Effective mass along ∇x from the ground state's density, in a face-centred cubic lattice with space group Fd3̄m

In the infinite continuum, H = −∇² + (∇²√ρ)/√ρ has ground state √ρ, where

ρ = 1 − 0.25 C₁ − 0.1 C₂
C₁ = sin(x + y) sin z + cos(x − y) cos z
C₂ = cos 4x + cos 4y + cos 4z

For small k along ∇x the lowest band is φ|k|². Bound φ = m/m*, which is also a mean-field condensate's superfluid fraction at this density.

Bounds are rounded outwards (lower ones down, upper ones up). Percentages come from the printed numbers.

For periodic u, the state √ρ exp(iκ(x + u)) has energy κ²J, where J = ⟨ρ|∇(x + u)|²⟩ is a mean over the cell. The best u is exact to order κ², so φ = min J. Subdividing the cell proves 0.44 ≤ ρ ≤ 1.66, so φ ≥ 0.44. By Cauchy–Schwarz, any conserved current also gives a lower bound. A uniform one gives φ ≥ 1/⟨1/ρ⟩ ≥ 0.94, and straight streamlines (Leggett) the mean of each line's harmonic mean, φ ≥ 0.96. At fixed x, ρ averages to 1 − 0.1 cos 4x, so the best u(x) gives the harmonic mean of that, φ ≤ 0.995.

Any u has a residual r = ∇·ρ∇(x + u), and correcting it would lower J by exactly ⟨r (−∇·ρ∇)⁻¹ r⟩. Replacing ρ there by its extremes puts the minimum between J − R/0.44 and J − R/1.66, where R = ⟨r (−∇²)⁻¹ r⟩. These ten waves are needed, with −∇²f = tf:

wave | t | mean square
f₁ = cos(x + y) sin z − sin(x − y) cos z | 3 | 1/2
f₂ = sin 4x | 16 | 1/2
f₃ = cos 2x sin 2y + cos 2x sin 2z | 8 | 1/2
f₄ = sin(3x + y) cos z + cos(3x − y) sin z | 11 | 1/2
f₅ = sin(x + 3y) cos z − cos(x − 3y) sin z + cos(x + y) sin 3z + sin(x − y) cos 3z | 11 | 1
f₆ = sin 2x cos 2y cos 2z | 12 | 1/8
f₇ = cos(5x + y) sin z − sin(5x − y) cos z | 27 | 1/2
f₈ = cos(x + 5y) sin z − sin(x − 5y) cos z + cos(x + y) sin 5z − sin(x − y) cos 5z | 27 | 1
f₉ = sin 4x cos 4y + sin 4x cos 4z | 32 | 1/2
f₁₀ = sin 8x | 64 | 1/2

∇x·∇C₁ = f₁ and ∇x·∇C₂ = −4 f₂. So u = 0 has r = −0.25 f₁ + 0.4 f₂ and R = 0.25²×(1/2)/3 + 0.4²×(1/2)/16 ≈ 0.01542, giving 0.964 ≤ φ ≤ 0.991. Next vary u in f₁ and f₂.

−∇·(C₁∇f₁) = 2 f₃ − 3 f₆
−∇·(C₂∇f₁) = −(1/2) f₄ + (1/2) f₅ + (7/2) f₇ + (7/2) f₈
−∇·(C₁∇f₂) = 6 f₄ − 10 f₇
−∇·(C₂∇f₂) = 16 f₉ + 16 f₁₀

With coefficients c₁ and c₂, J = 1 + 0.25 c₁ − 0.4 c₂ + 1.5 c₁² + 8 c₂². Near its minimum, u = −0.083 f₁ + 0.025 f₂ has J ≈ 0.984584 and
r = −0.001 f₁ − 0.0415 f₃ + 0.04165 f₄ − 0.00415 f₅ + 0.06225 f₆ − 0.09155 f₇ − 0.02905 f₈ + 0.04 f₉ + 0.04 f₁₀.
Then R ≈ 0.000453 (its largest parts being 34% from f₇, 24% from f₃ and 17% from f₄), so 0.98355 ≤ φ ≤ 0.98432. The best u has the symmetry of ∇x·∇ρ, and all such waves up to a cutoff give:

symmetrized waves in u | J ≤ | φ ≥ | φ ≤ | width/(1 − φ) | time
6 with t ≤ 16 | 0.98437 | 0.98382 | 0.98422 | 2.5% | 1 ms
14 with t ≤ 27 | 0.984161 | 0.984044 | 0.984130 | 0.54% | 5 ms
31 with t ≤ 51 | 0.984121 | 0.984085 | 0.984111 | 0.16% | 0.9 ms
70 with t ≤ 91 | 0.98410336 | 0.98410281 | 0.98410322 | 0.0026% | 2 ms

So 1.01615356 ≤ m*/m ≤ 1.01615400. Second order in ρ − 1 gives 1 − 0.01542, which is provably too high, by about 3.0% of 1 − φ.

Changing the modulation gives:

ρ | second order | certified φ
1 − 0.125 C₁ − 0.05 C₂ | 0.9961 | [0.9961, 0.9962]
1 − 0.1 C₂ | 0.9950 | [0.9949, 0.9950]
1 − 0.25 C₁ | 0.9896 | [0.9894, 0.9895]